²⁸Al in Elliott's model with spin–orbit coupling: Casimir bounds

²⁸Al is modelled as five protons and seven neutrons in the sd shell, a finite basis of six oscillator orbitals, outside ¹⁶O. In MeV,
H = −0.02 Q·Q − 0.5 Σl·s,
where Q = Σ √(16π/5) r²Y₂ is Elliott's quadrupole operator within the shell (oscillator length 1), and Σl·s is the spin–orbit coupling. Bound the ground-state energy E.

Bounds are rounded outwards (lower ones down, upper ones up). Gaps come from the printed numbers.

E is at least the sum of the terms' separate minima, which group theory bounds. Q·Q = 4C − 3L(L + 1) ≤ 4C, with the SU(3) Casimir C = λ² + μ² + λμ + 3λ + 3μ. The orbital symmetry is a Young diagram of 12 boxes, with at most four columns (for the four spin–isospin states), the first two holding at least 7. Its greatest C comes from giving its rows to orbitals (n_z, n_x, n_y) in an extreme order, with λ = Σ(n_z − n_x) and μ = Σ(n_x − n_y). For [4 4 3 1],
4·(2,0,0) + 4·(1,1,0) + 3·(1,0,1) + (0,2,0) = (15, 6, 3), so (λ, μ) = (9, 3) and C = 153.
Another order gives 4·(2,0,0) + 4·(1,1,0) + 3·(0,2,0) + (1,0,1) = (13, 10, 1), so (λ, μ) = (3, 9) and C = 153.
The best eight of the 17 diagrams are:
diagram | quanta | (λ, μ) | C | −0.08 C
[4 4 3 1] | (15, 6, 3) | (9, 3) | 153 | −12.24
[4 4 2 2] | 4·(2,0,0) + 4·(1,1,0) + 2·(1,0,1) + 2·(0,2,0) = (14, 8, 2) | (6, 6) | 144 | −11.52
[4 4 2 1 1] | 4·(2,0,0) + 4·(1,1,0) + 2·(1,0,1) + (0,2,0) + (0,1,1) = (14, 7, 3) | (7, 4) | 126 | −10.08
[4 3 3 2] | 4·(2,0,0) + 3·(1,1,0) + 3·(1,0,1) + 2·(0,2,0) = (14, 7, 3) | (7, 4) | 126 | −10.08
[4 3 3 1 1] | 4·(2,0,0) + 3·(1,1,0) + 3·(1,0,1) + (0,2,0) + (0,1,1) = (14, 6, 4) | (8, 2) | 114 | −9.12
[4 3 2 2 1] | 4·(2,0,0) + 3·(1,1,0) + 2·(1,0,1) + 2·(0,2,0) + (0,1,1) = (13, 8, 3) | (5, 5) | 105 | −8.4
[4 4 1 1 1 1] | 4·(2,0,0) + 4·(1,1,0) + (1,0,1) + (0,2,0) + (0,1,1) + (0,0,2) = (13, 7, 4) | (6, 3) | 90 | −7.2
[3 3 3 3] | 3·(2,0,0) + 3·(1,1,0) + 3·(1,0,1) + 3·(0,2,0) = (12, 9, 3) | (3, 6) | 90 | −7.2

Next, l·s is 1 in d5/2, 0 in s1/2 and −3/2 in d3/2. Filling in that order with protons and with neutrons, Σl·s ≤ [5·1] + [6·1 + 1·0] = 11. Together, E ≥ −12.24 − 0.5·11 = −17.74 MeV.

The density-matrix conditions DQG (⟨O†O⟩ ≥ 0 for O quadratic in the nucleon operators) and T1, T2 (⟨O†O + OO†⟩ ≥ 0 for cubic O), averaged over isospin with ⟨T²⟩ ≥ 2, treat the terms together. The caps Q·Q ≤ 612 and Σl·s ≤ 11 can be added to them. Gaps to the best upper bound are shares of the quadrupole energy's cap, 12.24 MeV, and the relaxations' means are uncertified.
method | bound | gap | ⟨Q·Q⟩ | ⟨Σl·s⟩ | time
separate minima | ≥ −17.74 | 38% | – | – | –
DQG | ≥ −21.40 | 68% | 1067.60 | 0.08 | 80 ms
DQG, caps | ≥ −15.78 | 22% | 612.00 | 7.07 | 80 ms
DQG, T1, T2 | ≥ −14.86 | 15% | 640.58 | 4.08 | 0.8 s
DQG, T1, T2, caps | ≥ −14.77 | 14% | 612.00 | 5.06 | 0.7 s
Hartree–Fock | ≤ −11.81 | – | 496.39 | 3.78 | 0.4 s
diagonalization | ≤ −13.06 | – | 563.13 | 3.60 | 11 s

The DQG optimum exceeds Q·Q's cap by 455.6. Adding one cap alone raises its bound to −15.78 for Q·Q, and the other changes nothing to these digits. With T1 and T2, the optimum exceeds Q·Q's cap by 28.58. Bounding only the mean of T² admits states of lower isospin, for which these caps needn't hold. In the best trial state, the terms fall short of their caps by 0.02·(612 − 563.13) ≈ 0.98 MeV (Q·Q) and 0.5·(11 − 3.60) ≈ 3.70 MeV (Σl·s). In all, −14.77 ≤ E ≤ −13.06 MeV, with the lower bound from the row for DQG, T1, T2 and caps, whose own certificate isn't printed. Since no other term can pass its cap, the ground state has ⟨Q·Q⟩ ≥ (13.06 − 0.5·11)/0.02 ≥ 378.